Density-matrix conditions for a 12-site piece of the square lattice in the Hubbard model

The sites, with one orbital each, lie on a square grid:

 1   2
 3   4   5   6   7
     8       9  10
    11  12

The 13 nearest-neighbour bonds are 1–2, 3–4–5–6–7, 9–10, 11–12, 1–3, 2–4, 4–8, 6–9, 7–10 and 8–11. The Hamiltonian is H = −t Σ hᵢⱼ + U Σ nᵢ↑nᵢ↓, where hᵢⱼ = Σσ (c†ᵢσ cⱼσ + h.c.) hops along a bond. Here t = 1 and U = 8, so energies are in units of t.

We bound E₀, the lowest energy of this finite lattice model with eight electrons and any spin, by minimizing ⟨H⟩ under conditions that every two-electron density matrix obeys. The dual solutions are verified in interval arithmetic.

Bounds are rounded outwards (lower ones down, upper ones up). Gaps, gains and their percentages come from the printed numbers.

The one-electron levels are ±2.419, ±2.064, ±1.414, ±0.888, ±0.319 and 0 (twice), so eight free electrons close a shell below a gap of 0.569. The best determinant found, which breaks spin symmetry with |n↑ − n↓| up to 0.77, gives E₀ ≤ −6.867 and a Lanczos vector of spin 0 over 245,025 determinants gives E₀ ≤ −8.773, a correlation energy of 1.906.

Averaged over spin rotations and the four permutations of the sites that preserve H, the one- and two-electron density matrices have 2967 distinct entries, which fix ⟨H⟩ and are tied by ⟨Σnᵢ⟩ = 8 and ⟨c†c(Σnᵢ − 8)⟩ = 0. Condition D asks for ⟨A†A⟩ ≥ 0 for every combination A of products cc, which gives blocks of 78 singlet and 66 triplet pairs. Alone, it lets all 28 electron pairs take the ground state of two electrons with the one-body terms divided by 7. That energy is at least −0.6435 for a singlet and −0.6404 for a triplet, so E₀ ≥ 28×(−0.6435) = −18.0180. This puts 5.73 electrons in one orbital.

Q does the same for c†c†, and G for c†c less a constant, with 144 charge and 144 spin operators. T1 and T2 ask for ⟨A†A + AA†⟩ ≥ 0 with A made of ccc or of c†cc, in which three-electron terms cancel. Here their terms lie on at most two sites or on one of the 18 connected triples. Symmetry splits the blocks further.

conditions | largest block | seconds | E₀ ≥ | gap/correlation energy
DQ | 57 | 8.4 | −11.852 | 162%
DG | 102 | 12 | −9.874 | 58%
DQG | 102 | 14 | −9.626 | 45%
DQG + T1 | 114 | 20 | −9.409 | 33%
DQG + T2 terms within a bond | 102 | 14 | −9.583 | 42%
DQG + T2 terms on any two sites | 286 | 24 | −9.344 | 30%
DQG + T1 + T2 | 352 | 32 | −9.106 | 17%

The optima found violate the missing conditions by these lowest eigenvalues, for A with a unit vector of coefficients over distinct products of spin orbitals.

optimum | Q (singlet, triplet) | G (charge, spin) | T1 (spin ½, 3/2) | T2 (spin ½, 3/2)
D | −2.9, −2.9 | −10, −17 | −2.5, −1.2 | −8.0, −7.9
DQ | imposed | −0.29, −0.49 | −0.083, −0.041 | −0.46, −0.48
DG | −0.079, ≥ 0 | imposed | −0.069, ≥ 0 | −0.079, −0.020
DQG | imposed | imposed | −0.048, ≥ 0 | −0.056, −0.016
DQG + T1 | imposed | imposed | imposed | −0.041, −0.020

A most violated T2 operator at the DQG optimum has 4%, 71% and 25% of its weight on one, two and three sites. Of the 0.520 that T1 and T2 gain together, T1 alone brings 42% and T2 within bonds 8%. Taking one block out of DQG lowers its unrounded bound by 4.943 for D's singlets, 0.645 for G's spin block, 0.248 for Q's singlets, 0.073 for G's charge block and 0.034 for D's triplets, and by under 0.001 for Q's triplets. Some of the uncertified optimal moments compare with the symmetry-averaged trial state's as follows.

moment | DQ | DQG | all five | trial state
⟨n₁⟩ | 0.688 | 0.642 | 0.650 | 0.658
⟨n₂⟩ | 0.601 | 0.646 | 0.639 | 0.623
⟨n₄⟩ | 0.719 | 0.672 | 0.680 | 0.696
⟨n₅⟩ | 0.735 | 0.734 | 0.741 | 0.755
⟨n₆⟩ | 0.689 | 0.641 | 0.644 | 0.639
⟨n₁↑n₁↓⟩ | 0.003 | 0.010 | 0.015 | 0.020
⟨n₂↑n₂↓⟩ | 0.0003 | 0.006 | 0.008 | 0.009
⟨n₄↑n₄↓⟩ | 0.006 | 0.019 | 0.027 | 0.033
⟨n₅↑n₅↓⟩ | 0.005 | 0.006 | 0.013 | 0.020
⟨n₆↑n₆↓⟩ | 0.003 | 0.012 | 0.019 | 0.022
⟨h₁₂⟩ | 1.055 | 0.885 | 0.861 | 0.905
⟨h₂₄⟩ | 0.699 | 0.682 | 0.678 | 0.607
⟨h₄₅⟩ | 0.938 | 0.743 | 0.779 | 0.804
⟨h₄₈⟩ | 0.770 | 0.710 | 0.720 | 0.701
⟨h₅₆⟩ | 0.953 | 0.782 | 0.811 | 0.814
⟨S₁·S₂⟩ | −0.349 | −0.146 | −0.157 | −0.167
⟨S₂·S₄⟩ | −0.142 | −0.086 | −0.092 | −0.067
⟨S₄·S₅⟩ | −0.319 | −0.132 | −0.148 | −0.198
⟨S₄·S₈⟩ | −0.210 | −0.113 | −0.108 | −0.095
natural occupation 3 | 1.891 | 1.625 | 1.633 | 1.625
natural occupation 4 | 1.625 | 1.141 | 1.245 | 1.560
natural occupation 5 | 0.109 | 0.406 | 0.365 | 0.336
natural occupation 6 | 0.095 | 0.333 | 0.302 | 0.223

As U varies, the first three rungs give these lower bounds.

U | best determinant | trial spin | E₀ ≤ | DQ | DG | DQG | last gap/correlation energy
−4 | −21.088 | 0 | −22.291 | −113.300 | −22.698 | −22.627 | 28%
1 | −12.168 | 0 | −12.319 | −12.753 | −12.357 | −12.342 | 15%
2 | −10.783 | 0 | −11.355 | −12.397 | −11.506 | −11.448 | 16%
4 | −8.493 | 0 | −10.050 | −12.077 | −10.567 | −10.402 | 23%
8 | −6.867 | 0 | −8.773 | −11.852 | −9.874 | −9.626 | 45%
16 | −6.784 | 0 | −7.885 | −11.718 | −9.459 | −9.166 | 116%